Lehmann's bounds on two ³Σ⁺ levels of Li₃H⁸⁺ (line with spacings R, 2R and R, R = 1 bohr)

Two electrons move in the continuum around fixed nuclei: Li(1), Li(2), H and Li(3) lie on a line in that order, with spacings R, 2R and R, where R = 1. In atomic units Ĥ = h₁ + h₂ + 1/r₁₂, with h = −∇²/2 − 3/r_Li(1) − 3/r_Li(2) − 1/r_H − 3/r_Li(3). Energies omit the nuclear repulsion, 3/1 + 9/1 + 3/2 + 3/3 + 9/3 + 9/4 = 19.75. The point group is C∞v, of whose rotations about the z axis only multiples of 45° are used to sort the states. In the sector ³Σ⁺ (totally symmetric), the levels are E₀ ≤ E₁ ≤ …, with each multiplet counted once. Enclose the lowest few together.

Energy bounds are rounded outwards (lower ones and ρ down, upper ones up), and certified gaps are rounded up. The height above E₀ and its percentage come from the printed bounds.

The states of h below −2.38 are counted by the eigenvalues above 1 of its Birman–Schwinger kernel. Expanding that in 2024 Sturmians, with a bound on the rest, shows that eigenvalue number 24 is at most 0.993, so there are only 23: 9×σ + 5×π + 2×δ. Gaussian orbitals |i⟩ approximate those, and 4×σ + 3×π more allow for correlation. Bounds on their residuals prove h ≥ Σ eᵢ|i⟩⟨i| − 2.38(1 − P), where P projects on all 33. These are the main ones used below, with their radius about the centre of charge, their mean inverse distance from each kind of centre (which shows where they sit) and their e:

orbital | √⟨r²⟩ | ⟨1/r_Li(1)⟩ | ⟨1/r_Li(2)⟩ | ⟨1/r_H⟩ | ⟨1/r_Li(3)⟩ | e
1σ | 1.36 | 1.85 | 2.32 | 0.43 | 0.30 | −9.511
2σ | 1.57 | 2.33 | 1.91 | 0.42 | 0.29 | −7.625
3σ | 2.18 | 0.26 | 0.35 | 1.10 | 2.93 | −7.352
4σ | 1.40 | 0.44 | 0.71 | 1.28 | 0.83 | −4.918
5σ | 1.9 | 0.68 | 0.81 | 0.68 | 0.49 | −3.982
6σ | 1.8 | 0.86 | 0.88 | 0.65 | 0.50 | −3.529
7σ | 2.6 | 0.76 | 0.60 | 0.48 | 0.38 | −3.308

Without repulsion a configuration has its bare energy, the sum of its e. A state with an electron outside P is only known to lie above −9.511 − 2.38 = −11.891, a ceiling on every bound from these orbitals. Bazley's projection restores part of the repulsion: by Cauchy–Schwarz, 1/r₁₂ is at least the operator that is (Q r₁₂ Q)⁻¹ on a set Q of configurations and 0 elsewhere, so that replacement lowers every level.

Alone in Q, a configuration is lifted by 1/⟨r₁₂⟩, which is less than its true ⟨1/r₁₂⟩, while the others stay at their bare energies. The lowest few are:

sector | configuration | bare | ⟨r₁₂⟩ | bare + 1/⟨r₁₂⟩ | ⟨1/r₁₂⟩
³Σ⁺ | 1σ 2σ | −9.511 − 7.625 = −17.136 | 1.171 | −16.28 | 0.965
³Σ⁺ | 1σ 3σ | −9.511 − 7.352 = −16.863 | 3.357 | −16.57 | 0.309
³Σ⁺ | 2σ 3σ | −7.625 − 7.352 = −14.977 | 3.519 | −14.69 | 0.299
³Σ⁺ | 1σ 4σ | −9.511 − 4.918 = −14.429 | 2.202 | −13.97 | 0.536
³Σ⁺ | 1σ 5σ | −9.511 − 3.982 = −13.493 | 1.876 | −12.96 | 0.645
³Σ⁺ | 1σ 6σ | −9.511 − 3.529 = −13.040 | 1.738 | −12.46 | 0.756
³Σ⁺ | 1σ 7σ | −9.511 − 3.308 = −12.819 | 2.227 | −12.37 | 0.563

That projection supplies a ρ ≤ Eₙ. Take the lowest n Ritz functions ψ of K correlated Gaussians, with upper bounds λ and residuals r = (Ĥ − λ)ψ. If their matrix of (Ĥ − x)(Ĥ − ρ) has k negative eigenvalues, then at least k levels lie between x and ρ, so Eₙ₋ₖ > x. That is Lehmann's bound. Even with half its kinetic energy, h is certified to stay above −17. So with T the electrons' kinetic energy and any s > 0, Ĥ + c ≥ (T + s)/2 for c = 34 + s/2. Dividing the product by Ĥ + c gives a weighted bound, in which (ρ + c)μ takes the place of ‖r‖² when x is near λ, for a certified μ ≥ 2⟨r|(T + s)⁻¹|r⟩. For comparison, "one by one" estimates the gap from applying that to single functions from the top down, each taking as its ρ the better of the result for the level above and Bazley's bound on it.

³Σ⁺ has 13·12/2 (σ⊗σ) + 8·7/2 (π⊗π) + 2·1/2 (δ⊗δ) = 107 configurations. With Q made from the lowest orbitals:

orbitals | size of Q | E₀ ≥ | E₁ ≥ | E₂ ≥
2 | 1 | −16.863 | −16.282 | −14.977
3 | 3 | −16.562 | −16.279 | −14.687
4 | 6 | −16.560 | −16.273 | −14.684
7 | 10 | −16.559 | −16.264 | −14.683
11 | 22 | −16.559 | −16.249 | −14.680
23 | 47 | −16.559 | −16.245 | −14.680
27 | 71 | −16.558 | −16.219 | −14.679
33 | 107 | −16.558 | −16.203 | −14.679

Take n = 2, ρ = −14.679, s = 10 and c = 39. In brackets is each Ritz value's gap to its weighted lower bound, with both rounded outwards:

K | λ₀ | λ₁ | seconds
8 | −16.099 (7.520) | −15.946 (5.178) | 0.1
16 | −16.407 (2.298) | −16.079 (2.135) | 0.2
32 | −16.481 (0.601) | −16.141 (0.512) | 0.6
64 | −16.502 (0.093) | −16.153 (0.085) | 1.8
128 | −16.5054 (0.0090) | −16.1559 (0.0096) | 6.5
256 | −16.50565 (0.00080) | −16.15613 (0.00088) | 22

At K = 256, the certified gaps compare with the estimates from the matrix's diagonal alone:

level | ‖r‖²/(ρ − λ) | unweighted gap | μ(ρ + c)/(ρ − λ) | weighted gap | one by one
E₀ | 1.43/1.82665 ≈ 0.78 | 0.79 | 5.91×10⁻⁵·24.321/1.82665 ≈ 0.00079 | 0.00080 | 0.0039
E₁ | 1.20/1.47713 ≈ 0.81 | 0.81 | 5.27×10⁻⁵·24.321/1.47713 ≈ 0.00087 | 0.00088 | 0.00087

level | leading configurations (uncertified) | best enclosure | height above E₀
E₀ | 1σ 3σ 99% | [−16.50645, −16.50565] | —
E₁ | 1σ 2σ 99% | [−16.15701, −16.15613] | [0.34864, 0.35032] (±0.24%)